An electron in a spherical shell with a metal core: local-energy bounds

In effective atomic units, H = −½∇² − 0.5/(r² − 1) acts in the 3D continuum region 1 < r < 3, with ψ = 0 on both walls. The potential is the attraction to the electron's image in a grounded metal core. Bound E, the lowest level with ℓ = 2, from both sides. Levels are counted within that sector.

Bounds are rounded outwards (lower ones down, upper ones up). Gaps come from the printed numbers.

Put r = 1 + 2x and write the radial function as f(x)/r. On 0 < x < 1,
  Hf = [−(x + 5x² + 8x³ + 4x⁴)f″ − (1 − 20x − 20x²)f]/(8x + 40x² + 64x³ + 32x⁴).
The boundary conditions are f(0) = 0 and f(1) = 0. If f > 0 inside, E lies between the extremes of the local energy e = Hf/f (Barta). For e to stay finite, f needs f″(0) = −f′(0) and f″(1) = 0.

For f = a₀ + a₁x + a₂x² + a₃x³ + a₄x⁴ that means a₀ = 0, a₁ + 2a₂ = 0, a₀ + a₁ + a₂ + a₃ + a₄ = 0 and a₂ + 3a₃ + 6a₄ = 0, so f = 6x − 3x² − 7x³ + 4x⁴ = x(1 − x)(6 + 3x − 4x²). Then e = (195 + 472x + 388x² + 112x³)/(48 + 264x + 472x² + 224x³ − 160x⁴ − 128x⁵), which is least near x = 0.81 and greatest at x = 0, so 1.54 ≤ E ≤ 4.0625.

Degree 5 allows:
  f = x(1 − x)(4 + 2x + 4x² − 5x³) = 4x − 2x² + 2x³ − 9x⁴ + 5x⁵,
  f′ = 4 − 4x + 6x² − 36x³ + 25x⁴,
  f″ = −4 + 12x − 108x² + 100x³,
  (8x + 40x² + 64x³ + 32x⁴)·Hf = 90x² + 118x³ + 369x⁴ + 171x⁵ − 448x⁶ − 300x⁷,
  e = (90 + 208x + 577x² + 748x³ + 300x⁴)/(32 + 176x + 368x² + 376x³ + 120x⁴ − 192x⁵ − 160x⁶).
Expand both polynomials in x^j(1 − x)^(6 − j):
j | numerator | denominator | ratio
0 | 90 | 32 | 2.81
1 | 748 | 368 | 2.03
2 | 2967 | 1728 | 1.72
3 | 6936 | 4248 | 1.63
4 | 9436 | 5696 | 1.66
5 | 6732 | 3720 | 1.81
6 | 1923 | 720 | 2.67
The denominators are positive, so f has no other zero and e is a weighted mean of the ratios. Rows 3 and 0, rounded outwards, prove 1.63 ≤ E ≤ 2.82.

Degree 6 does better:
  f = x(1 − x)(4 + 2x + 9x² − 15x³ + 5x⁴) = 4x − 2x² + 7x³ − 24x⁴ + 20x⁵ − 5x⁶,
  f′ = 4 − 4x + 21x² − 96x³ + 100x⁴ − 30x⁵,
  f″ = −4 + 42x − 288x² + 400x³ − 150x⁴,
  (8x + 40x² + 64x³ + 32x⁴)·Hf = 60x² + 143x³ + 844x⁴ − 74x⁵ − 1373x⁶ − 100x⁷ + 500x⁸,
  e = (60 + 203x + 1047x² + 973x³ − 400x⁴ − 500x⁵)/(32 + 176x + 408x² + 496x³ + 80x⁴ − 472x⁵ − 160x⁶ + 160x⁷).
Expand both polynomials in x^j(1 − x)^(7 − j):
j | numerator | denominator | ratio
0 | 60 | 32 | 1.875
1 | 623 | 400 | 1.558
2 | 3525 | 2136 | 1.650
3 | 11353 | 6296 | 1.803
4 | 20122 | 10784 | 1.866
5 | 18913 | 10136 | 1.866
6 | 8565 | 4440 | 1.929
7 | 1383 | 720 | 1.921
Rows 1 and 6, rounded outwards, prove 1.557 ≤ E ≤ 1.930. Subdivision sharpens that to 1.687 ≤ E ≤ 1.922, with e least near x = 0.13.

The next level in the sector is Δ ≈ 3.74 higher. Polynomials fitted to flatten e about a numerical solution's energy, checked exactly, give:
degree | lower | upper | gap/Δ | seconds
6 | 1.74 | 1.96 | 0.059 | 0.009
8 | 1.818 | 1.863 | 0.012 | 0.01
10 | 1.8368 | 1.8422 | 0.0014 | 0.02
12 | 1.83913 | 1.83975 | 1.7e-4 | 0.02
15 | 1.839420 | 1.839443 | 6.1e-6 | 0.02
18 | 1.83943103 | 1.83943170 | 1.8e-7 | 0.04

At E ≈ 1.839 the eigenfunction's series begins x − 0.5x² + 1.80x³ − 8.66x⁴ + 18.2x⁵, and f/4 begins x − 0.5x² + 1.75x³ − 6x⁴ + 5x⁵. The printed f of degree 6 has ⟨r⟩ ≈ 2.046, against 2.035 for the eigenfunction (both uncertified). Its bounds are 0.063 Δ apart, while its mean energy is only 2.2e-4 Δ above E (from unrounded values).

The sector's lowest level of H + gr² is concave in g, with slope ⟨r²⟩. Local-energy bounds put it above 1.88208 at g = 0.01, above 1.79666 at g = −0.01 and below 1.83944 at g = 0. The two chords give 4.264 ≤ ⟨r²⟩ ≤ 4.278.